Critical couplings of the hard sphere with a polarization tail in four dimensions, from Birman–Schwinger traces

In the continuum in four dimensions, H = −∇² − g v(r) (ħ = 1, mass ½), with v(r) = 1/r⁴ outside a hard core at r = 1, where the wavefunction vanishes. Bound states with ℓ = 0 appear at couplings g₁ < g₂ < …. Bound the first two from the sums Tₙ = Σⱼ gⱼ⁻ⁿ, then repeat for ℓ = 1 and for ℓ = 2.

Bounds are rounded outwards (lower ones down, upper ones up). Percentages come from the printed numbers.

At zero energy the decaying radial function is f/r², with f″ − f′/r = −g v f and f(∞) = 1. It fits the core when the Jost function D(g) = f(1) vanishes. In f = Σ(−g)ⁿfₙ, with f₀ = 1, the step from v fₙ to fₙ₊₁ turns r^(−p) into r^(2−p)/((p − 2)p). With D = Σ(−g)ⁿdₙ:

v f₀ = 1/r⁴
f₁ = 1/(8r²)
d₁ = 1/8 = 0.125
v f₁ = 1/(8r⁶)
f₂ = 1/(192r⁴)
d₂ = 1/192 ≈ 0.005208333
v f₂ = 1/(192r⁸)
f₃ = 1/(9216r⁶)
d₃ = 1/9216 ≈ 0.0001085069
v f₃ = 1/(9216r¹⁰)
f₄ = 1/(737280r⁸)
d₄ = 1/737280 ≈ 1.356337×10⁻⁶
d₅ = 1/88473600, d₆ = 1/14863564800

Decimals are shown rounded, and later steps use unrounded values. D is the determinant Π(1 − g/gⱼ) of a positive kernel, so T₁ = d₁, T₂ = d₁T₁ − 2d₂, and so on by Newton's identities:

T₂ = 1/64 − 1/96 = 1/192 ≈ 0.005208333
T₃ = 1/1536 − 1/1536 + 1/3072 = 1/3072 ≈ 0.0003255208
T₄ = 1/24576 − 1/36864 + 1/73728 − 1/184320 = 1/46080 ≈ 0.00002170139
T₅ ≈ 1.469365×10⁻⁶, T₆ ≈ 9.990874×10⁻⁸

Positivity means Tₙ^(−1/n) < g₁ < Tₙ₋₁/Tₙ. By Bonferroni's inequalities, the first zero of D cut off at order n is a lower bound for odd n and an upper one for even n. A validated node count gives 14.68197 < g₁ < 14.68198, and brackets give each printed bound's relative error, from the middle of that interval.

n | Tₙ^(−1/n) | Tₙ₋₁/Tₙ | zero at order n
1 | 8.0 (46%) | none | 8.0 (46%)
2 | 13.85 (5.7%) | 24.0 (63%) | none
3 | 14.53 (1.0%) | 16.0 (9.0%) | 13.3 (9.4%)
4 | 14.651 (0.21%) | 15.00 (2.2%) | 14.98 (2.0%)
5 | 14.6748 (0.049%) | 14.770 (0.60%) | 14.659 (0.16%)
6 | 14.6802 (0.012%) | 14.708 (0.18%) | 14.6836 (0.011%)

Four traces also define a 2×2 Ritz problem, (T₁ − gT₂)(T₃ − gT₄) = (T₂ − gT₃)², or g² − 144g + 1920 = 0. Its roots G₁ ≈ 14.86857 and G₂ ≈ 129.13 give g₁ ≤ 14.87, 1.7 times closer than T₃/T₄, and g₂ ≤ 129.2. Taking G₂⁻⁴ ≈ 3.60×10⁻⁹ out of T₄ raises that trace's bound from 14.65136 to g₁ ≥ 14.65197, which removes 2.0% of its error. Taking G₁⁻² ≈ 0.0045234 out of T₂ gives g₂ ≥ 38.2, which is 22% below the node count's g₂ ≈ 49.218.

For ℓ = 1, the divisor is (p − 2)(p + 2):
v f₀ = 1/r⁴
f₁ = 1/(12r²)
d₁ = 1/12 ≈ 0.08333333
v f₁ = 1/(12r⁶)
f₂ = 1/(384r⁴)
d₂ = 1/384 ≈ 0.002604167
v f₂ = 1/(384r⁸)
f₃ = 1/(23040r⁶)
d₃ = 1/23040 ≈ 0.00004340278
v f₃ = 1/(23040r¹⁰)
f₄ = 1/(2211840r⁸)
d₄ = 1/2211840 ≈ 4.521123×10⁻⁷
T₂ = 1/144 − 1/192 = 1/576 ≈ 0.001736111
T₃ = 1/6912 − 1/4608 + 1/7680 = 1/17280 ≈ 0.00005787037
T₄ = 1/207360 − 1/221184 + 1/276480 − 1/552960 = 7/3317760 ≈ 2.109857×10⁻⁶
Then g² − 240g + 5760 = 0, so 26.23 ≤ g₁ ≤ 27.05 and, from T₂, 52.0 ≤ g₂ ≤ 213.

For ℓ = 2, the divisor is (p − 2)(p + 4):
v f₀ = 1/r⁴
f₁ = 1/(16r²)
d₁ = 1/16 = 0.0625
v f₁ = 1/(16r⁶)
f₂ = 1/(640r⁴)
d₂ = 1/640 = 0.0015625
v f₂ = 1/(640r⁸)
f₃ = 1/(46080r⁶)
d₃ = 1/46080 ≈ 0.00002170139
v f₃ = 1/(46080r¹⁰)
f₄ = 1/(5160960r⁸)
d₄ = 1/5160960 ≈ 1.937624×10⁻⁷
T₂ = 1/256 − 1/320 = 1/1280 = 0.00078125
T₃ = 1/20480 − 1/10240 + 1/15360 = 1/61440 ≈ 0.00001627604
T₄ = 1/983040 − 1/819200 + 1/737280 − 1/1290240 = 13/34406400 ≈ 3.778367×10⁻⁷
Then g² − 360g + 13440 = 0, so 40.33 ≤ g₁ ≤ 42.4 and, from T₃, 68.8 ≤ g₂ ≤ 318.

In these two cases node counts give g₁ ≈ 26.375 and 40.706, and g₂ ≈ 70.850 and 95.278, so g₂/g₁ goes from 3.35 to 2.69 and 2.34. Bargmann's 1/T₁ now falls short of g₁ by 55% and 61%, and T₂^(−1/2) by 9.0% and 12%. These intervals don't order the second ℓ = 0 level and the first ℓ = 2 level, which the node count puts at g ≈ 49.218 and 40.706.